Closed-form bounds for a benzenoid C₃₄H₂₀ hydrocarbon of eight rings in the Hubbard model

The molecule is C₃₄H₂₀, with the SMILES c1ccc2cc3c(ccc4c3ccc3ccc5cc6ccc7ccccc7c6cc5c34)cc2c1. Its 34 carbons, numbered in that order, have one π orbital each, and the 41 bonds are 1–2–…–31, 32–33–34, 1–34, 4–33, 6–11, 7–32, 10–31, 14–31, 17–30, 19–28 and 22–27. The Hamiltonian is H = −t Σ hᵢⱼ + U Σ nᵢ↑nᵢ↓, where hᵢⱼ = Σσ (c†ᵢσ cⱼσ + h.c.) hops along a bond. Here t = 1 and U = 3, so energies are in units of t.

We bracket E₀, the lowest energy of this finite lattice model with 34 π electrons, from the bond graph and its spectrum. Working figures are rounded, while bounds come from interval arithmetic.

Bounds are rounded outwards (lower ones down, upper ones up), and working figures to the nearest. Gaps and percentages come from the printed bounds.

The graph is bipartite, with the 17 atoms 1, 3, 5, 7, 9, 11, 13, 15, 17, 19, 21, 23, 25, 27, 29, 31 and 33 on one sublattice and 17 on the other, so by Lieb's theorem the ground state has spin 0. Its adjacency matrix A has no zero eigenvalues, and the eigenvalues are ±x, where y = x² solves y¹⁷ − 41y¹⁶ + 758y¹⁵ − … − 1849 = 0. So x = 2.57846, 2.44859, 2.29407, 2.05989, 1.84500, 1.60288, 1.54445, 1.45761, 1.37290, 1.26657, 1.15024, 1.08910, 0.94822, 0.78199, 0.67844, 0.47067 and 0.41973. Dropping the repulsion gives E₀ ≥ −2Σx ≥ −48.018.

Langer and Mattis's bound splits H − 25.5 by spin, into two copies of Tσ + 0.75Σsᵢ(nᵢσ − ½), where Tσ is one spin's hopping and sᵢ = 2nᵢ,−σ − 1 = ±1 is conserved. With s the diagonal matrix of those signs, each is at least −½tr√(A² + 0.5625 − 0.75(As + sA)). Changing sign on one sublattice reverses only the last term, so by concavity it can be dropped:
E₀ ≥ 25.5 − tr√(A² + 0.5625) ≈ 25.5 − 2(2.6853 + 2.5609 + 2.4136 + 2.1922 + 1.9916 + 1.7697 + 1.7169 + 1.6392 + 1.5644 + 1.4720 + 1.3732 + 1.3224 + 1.2090 + 1.0835 + 1.0113 + 0.8855 + 0.8595) = −30.0004, and the certified bound is E₀ ≥ −30.001.

Counting closed walks avoids the eigenvalues. From tr A² = 82, Jensen's inequality gives E₀ ≥ 25.5 − 34√(41/17 + 0.5625) ≥ −33.137. The graph has 41 bonds, 62 two-bond paths, 94 three-bond paths, 14 three-armed stars and eight 6-cycles, so tr A⁴ = 2×41 + 4×62 = 330 and tr A⁶ = 2×41 + 12×62 + 6×94 + 12×14 + 12×8 = 1654. The Gauss rule with these moments of y = x² has nodes at the roots of 562y² − 3647y + 3341, 1.104 and 5.385, with weights 23.614 and 10.386. It can only overestimate √(y + 0.5625), whose fourth derivative is negative, so E₀ ≥ −30.313, which recovers 90% of the 3.136 that Jensen lost.

For upper bounds, let the two spins fill the negative levels of −A with opposite staggered potentials ±Δ. At Δ = 0.8, with ω = √(x² + Δ²), each eigenvalue ±x contributes −x²/ω to the hopping energy and Δ/ω to the total staggered moment.

x | eigenvalues | ω | x²/ω | Δ/ω
2.57846 | 2 | 2.69971 | 2.46266 | 0.29633
2.44859 | 2 | 2.57596 | 2.32752 | 0.31056
2.29407 | 2 | 2.42956 | 2.16614 | 0.32928
2.05989 | 2 | 2.20978 | 1.92017 | 0.36203
1.84500 | 2 | 2.01098 | 1.69272 | 0.39782
1.60288 | 2 | 1.79143 | 1.43418 | 0.44657
1.54445 | 2 | 1.73935 | 1.37139 | 0.45994
1.45761 | 2 | 1.66272 | 1.27780 | 0.48114
1.37290 | 2 | 1.58898 | 1.18620 | 0.50347
1.26657 | 2 | 1.49807 | 1.07084 | 0.53402
1.15024 | 2 | 1.40109 | 0.94430 | 0.57098
1.08910 | 2 | 1.35135 | 0.87774 | 0.59200
0.94822 | 2 | 1.24061 | 0.72474 | 0.64484
0.78199 | 2 | 1.11871 | 0.54662 | 0.71511
0.67844 | 2 | 1.04894 | 0.43881 | 0.76267
0.47067 | 2 | 0.92819 | 0.23867 | 0.86189
0.41973 | 2 | 0.90342 | 0.19501 | 0.88552

The hopping energy is −41.75102, and the moment per atom is m = 0.538481. Each atom's double occupancy is (1 − mᵢ²)/4, and uneven moments only lower the total, so this spin-density wave's repulsion is at most 25.5(1 − m²) ≈ 18.10597, and E₀ ≤ −23.645. A self-consistent unrestricted determinant reaches −23.716, with |n↑ − n↓| = 0.63 (32), 0.62 (5, 18), 0.61 (29), 0.60 (8, 15, 16, 20, 21), 0.59 (3, 9, 12, 13, 23, 34), 0.58 (26), 0.57 (1, 2, 25), 0.56 (24), 0.49 (31), 0.48 (6, 11, 28), 0.47 (7, 10, 27, 30) and 0.46 (4, 14, 17, 19, 22, 33) on the atoms in brackets.

The free determinant Φ can also be mixed with Σ(nᵢ↑ − ½)(nᵢ↓ − ½)Φ. Φ's bond orders pᵢⱼ = (sign A)ᵢⱼ run from 0.452 on 27–28 to 0.780 on 20–21. Before rounding, they have Σp⁴ = 5.7110 over all pairs and Σp³ = 8.8424 over bonds. By Wick's theorem the new state has norm² v = (34 + 2×5.7110)/16 = 2.8389, and lies (48.0176 + 2×8.8424)/(4v) = 5.7859 above Φ. This two-state mixture has about −22.5176 + 2.89295 − √(2.89295² + 9v), and gives E₀ ≤ −25.448.

A product of singlets puts the six-electron ground state on the hexagons {1, 2, 3, 4, 33, 34}, {10, 11, 12, 13, 14, 31}, {17, 18, 19, 28, 29, 30} and {22, 23, 24, 25, 26, 27} (at most −4.4333 each) and the two-electron one on 5–6, 7–32, 8–9, 15–16 and 20–21 (1.5 − √6.25 = −1.0000 each). The other 12 bonds average to zero, so E₀ ≤ −22.733.

With the two-state mixture, −30.001 ≤ E₀ ≤ −25.448, a gap of 18% of that state's binding energy from separate atoms. The ground state is also a trial state at any other U′, with energy E₀ + (U′ − 3)D, where D = Σ⟨nᵢ↑nᵢ↓⟩. Langer and Mattis's bound is −44.014 at U′ = 0.5 and −17.966 at U′ = 7.5, so (−17.966 + 25.448)/4.5 ≤ D ≤ (−25.448 + 44.014)/2.5. The mean double occupancy D/34 therefore lies between 0.048 and 0.219.